A vacancy with 12 nuclei, in a field

An electron spin 1/2 has H = 300 Sᶻ + Σ A S·I (model values, MHz) with 6 × ¹¹B (I = 3/2, A = 50), 3 × ¹⁴N (I = 1, A = 40) and 3 × ¹⁴N (I = 1, A = 24). Bound the lowest energy E at M = Sᶻ + Σ Iᶻ = −19/2, 1/2 and 9/2.

Bounds are rounded outwards (lower ones down, upper ones up), and the pieces' minima and the coefficients in Hψ/ψ are rounded down. Gains and percentages come from the printed bounds.

A star of bonds has no sign problem, so by Perron–Frobenius each group's total spin K is maximal in the lowest state, K = (9, 3, 3). Give each a piece A S·K + βSᶻ − μm, with m = Sᶻ + Kᶻ. These sum to H − μM if Σβ = 300 + 2μ, and then E ≥ μM + the sum of their minima. Their lower Breit–Rabi levels are −A/4 − μm − ½√(A²(K+½)² + 2Aβm + β²), or AK/2 ± β/2 − μm in the stretched states m = ±(K+½). With μ = 0, β = (85, 135, 80) gives E ≥ −288.680 − 137.304 − 81.922 = −507.906 at every M.

Barta's bound is E ≥ min Hψ/ψ for any ψ > 0, with the off-diagonal elements made negative. View a group as 2K qubits with n up, and take ψ = Π zⁿ. To the diagonal energy, flip-flops add −Σ|A|z(2K − n)/2 with the electron up, and −Σ|A|n/(2z) with it down.

M = −19/2. The basis state Sᶻ = 1/2, Kᶻ = (−9, −3, 2) gives E ≤ (300 − 50×9 − 40×3 + 24×2)/2 = −111. With μ = −10 the minima are:
  A = 50, β = 170, at m = −9/2: −12.5 − 45 − ½√(475² − 76500 + 170²) ≥ −268.466
  A = 40, β = 58, at m = −5/2: −10 − 25 − ½√(140² − 11600 + 58²) ≥ −88.302
  A = 24, β = 52, at m = −5/2: −6 − 25 − ½√(84² − 6240 + 52²) ≥ −60.665
So E ≥ −268.466 − 88.302 − 60.665 + 95 = −322.433. With z = (0.418, 0.308, 0.165), Hψ/ψ is at least:
  electron up, Σn = 5: −407.94 + 35.45n₁ + 26.16n₂ + 13.98n₃, least at (0, 0, 5): −338.04
  electron down, Σn = 6: 171 − 84.809n₁ − 84.936n₂ − 84.728n₃, least at (0, 6, 0): −338.616
So E ≥ −338.616 by Barta. Diagonalizing 49 states certifies [−281.605, −281.604], with ⟨Kᶻ⟩ ≈ (−5.24, −1.95, −2.40).

M = 1/2. The basis state Sᶻ = −1/2, Kᶻ = (7, −3, −3) gives E ≤ −(300 + 50×7 − 40×3 − 24×3)/2 = −229. With μ = −8 the minima are:
  A = 50, β = 165, at m = 1/2: −12.5 + 4 − ½√(475² + 8250 + 165²) ≥ −263.990
  A = 40, β = 61, at m = −1/2: −10 − 4 − ½√(140² − 2440 + 61²) ≥ −86.252
  A = 24, β = 58, at m = −3/2: −6 − 12 − ½√(84² − 4176 + 58²) ≥ −57.510
So E ≥ −263.990 − 86.252 − 57.510 − 4 = −411.752. With z = (1.55, 1, 1), Hψ/ψ is at least:
  electron up, Σn = 15: −1060.5 + 63.75n₁ + 40n₂ + 24n₃, least at (3, 6, 6): −485.25
  electron down, Σn = 16: 171 − 41.13n₁ − 40n₂ − 24n₃, least at (16, 0, 0): −487.08
So E ≥ −487.08 by Barta. Diagonalizing 98 states certifies [−382.940, −382.939], with ⟨Kᶻ⟩ ≈ (1.45, 0.16, −0.88).

M = 9/2. The basis state Sᶻ = −1/2, Kᶻ = (9, −1, −3) gives E ≤ −(300 + 50×9 − 40×1 − 24×3)/2 = −319. With μ = −7.3 the minima are:
  A = 50, β = 160, at m = 7/2: −12.5 + 25.55 − ½√(475² + 56000 + 160²) ≥ −264.090
  A = 40, β = 61.4, at m = 3/2: −10 + 10.95 − ½√(140² + 7368 + 61.4²) ≥ −86.712
  A = 24, β = 64, at m = −1/2: −6 − 3.65 − ½√(84² − 1536 + 64²) ≥ −58.681
So E ≥ −264.090 − 86.712 − 58.681 − 32.85 = −442.333. With z = (2.56, 3.44, 1), Hψ/ψ is at least:
  electron up, Σn = 19: −1807.8 + 89n₁ + 88.8n₂ + 24n₃, least at (7, 6, 6): −508
  electron down, Σn = 20: 171 − 34.766n₁ − 25.814n₂ − 24n₃, least at (18, 2, 0): −506.416
So E ≥ −508 by Barta. Diagonalizing 94 states certifies [−415.860, −415.859], with ⟨Kᶻ⟩ ≈ (3.86, 1.02, −0.06).

Each bound's distance from the upper end of E's enclosure, relative to that end's gain below the basis state. The last two bounds optimize a log ψ that is quadratic in the n's:
M | gain | pieces | Barta | quadratic, lower | quadratic, upper
−19/2 | 170.604 | 24% | 33% | −282.03 (0.25%) | −281.604 (<0.01%)
1/2 | 153.939 | 19% | 68% | −383.52 (0.38%) | −382.938 (<0.01%)
9/2 | 96.859 | 27% | 95.1% | −417.34 (1.5%) | −415.855 (<0.01%)